Three strictly correlated electrons in a dot of 15 squares

In the continuous plane, the density ρ is constant on unit squares, listed with their lowest corners: A (1,0) 0.15, B (2,0) 0.15, C (3,0) 0.1, D (4,0) 0.1, E (1,1) 0.1, F (2,1) 0.1, G (3,1) 0.15, H (4,1) 0.15, J (1,2) 0.3, K (2,2) 0.3, L (3,2) 0.3, M (4,2) 0.3, P (0,3) 0.3, Q (1,3) 0.25, R (2,3) 0.25. Pairs at distance d repel with w = 1/d. V is the least mean repulsion of any plan, a joint distribution of the 3 positions with density ρ.

Bounds on V are rounded outwards (lower ones down, upper ones up). Gaps come from the printed numbers.

With ∫rρ = (7.75, 6.8) and ∫r²ρ = 43.800, the mean d² of a pair is at most (43.800 − 106.303/3) ≈ 8.366, which would need a fixed centre of mass. As w is falling and convex in d², V ≥ 1.037.

A plan on cell centres becomes a continuous one, with the same distances, when all particles slide together across their cells. This one gives V ≤ 1.226:
probability | cells | d² | repulsion, rounded
0.05 | AGR | 5, 10, 5 | 0.447 + 0.316 + 0.447 = 1.210
0.1 | ALQ | 8, 9, 5 | 0.354 + 0.333 + 0.447 = 1.134
0.05 | BJL | 5, 5, 4 | 0.447 + 0.447 + 0.500 = 1.394
0.05 | BJM | 5, 8, 9 | 0.447 + 0.354 + 0.333 = 1.134
0.05 | BLQ | 5, 10, 5 | 0.447 + 0.316 + 0.447 = 1.210
0.1 | CJL | 8, 4, 4 | 0.354 + 0.500 + 0.500 = 1.354
0.1 | DKP | 8, 25, 5 | 0.354 + 0.200 + 0.447 = 1.001
0.1 | EHR | 9, 5, 8 | 0.333 + 0.447 + 0.354 = 1.134
0.1 | FMQ | 5, 5, 10 | 0.447 + 0.447 + 0.316 = 1.210
0.1 | GJR | 5, 5, 2 | 0.447 + 0.447 + 0.707 = 1.601
0.05 | HKP | 5, 20, 5 | 0.447 + 0.224 + 0.447 = 1.118
0.15 | KMP | 4, 5, 17 | 0.500 + 0.447 + 0.243 = 1.190

For a lower bound, take any plan and round each coordinate up or down at random, independently and without bias, to a mesh of spacing h. That adds a variance of h²/6 on average, so if w″ ≤ κ the repulsion rises by at most κh²/6 for each pair and axis, or κh² in all. Lowering 1/d to (3c² − d²)/(2c³) for d < c makes κ = 2/c³. Whatever the plan, each cell's weight goes equally to its corners, giving node occupations m. So for any potential u on the nodes, the rounded plan costs at least the mesh bound, Σmu + min(repulsion − Σu), minimized over all their configurations. For h = 1 and c = 2.6, with an optimal u rounded:
y = 0, x = 1, 2, 3, 4, 5: m = 0.0375, 0.075, 0.0625, 0.05, 0.025; u = 0.054, 0.134, 0.134, 0.086, 0
y = 1, x = 1, 2, 3, 4, 5: m = 0.0625, 0.125, 0.125, 0.125, 0.0625; u = 0.167, 0.302, 0.329, 0.247, 0.089
y = 2, x = 1, 2, 3, 4, 5: m = 0.1, 0.2, 0.2125, 0.225, 0.1125; u = 0.302, 0.438, 0.453, 0.348, 0.145
y = 3, x = 0, 1, 2, 3, 4, 5: m = 0.075, 0.2125, 0.275, 0.2125, 0.15, 0.075; u = 0.112, 0.295, 0.423, 0.442, 0.306, 0.141
y = 4, x = 0, 1, 2, 3: m = 0.075, 0.1375, 0.125, 0.0625; u = 0.034, 0.186, 0.279, 0.245
Rounded down, Σmu is 0.8753 and the minimum is 0.1906, with particles at (4, 1), (0, 3) and (3, 3).

Finer meshes, with upper bounds from sliding plans across cells of side h (the best of which stands for V in gap/V), give
h | nodes | c | mesh bound | κh², rounded up | V ≥ | V ≤ | gap/V | time
1 | 25 | 2.6 | 1.065 | 0.114 | 0.951 | 1.226 | 24% | 0.02 s
1/2 | 79 | 2.3 | 1.122 | 0.042 | 1.080 | 1.177 | 8.3% | 0.1 s
1/3 | 163 | 2.2 | 1.136 | 0.021 | 1.115 | 1.168 | 4.5% | 0.6 s
1/4 | 277 | 2.2 | 1.138 | 0.012 | 1.126 | 1.165 | 3.3% | 3 s

Averages over the finest plan (uncertified):
one electron in | the others' centre | nearest neighbour
A, around (1.5, 0.5) | (2.8, 2.8) | 2.6
B, around (2.5, 0.5) | (2.8, 2.8) | 2.4
C, around (3.5, 0.5) | (2.1, 2.8) | 2.4
D, around (4.5, 0.5) | (2.0, 2.7) | 2.6
E, around (1.5, 1.5) | (3.2, 2.7) | 2.2
F, around (2.5, 1.5) | (3.0, 3.0) | 2.2
G, around (3.5, 1.5) | (1.7, 2.8) | 2.2
H, around (4.5, 1.5) | (1.8, 2.9) | 2.5
J, around (1.5, 2.5) | (3.3, 2.0) | 2.1
K, around (2.5, 2.5) | (2.6, 2.3) | 2.2
L, around (3.5, 2.5) | (2.0, 1.9) | 2.2
M, around (4.5, 2.5) | (1.9, 2.3) | 2.4
P, around (0.5, 3.5) | (3.3, 2.0) | 2.3
Q, around (1.5, 3.5) | (3.0, 1.7) | 2.3
R, around (2.5, 3.5) | (2.6, 1.7) | 2.1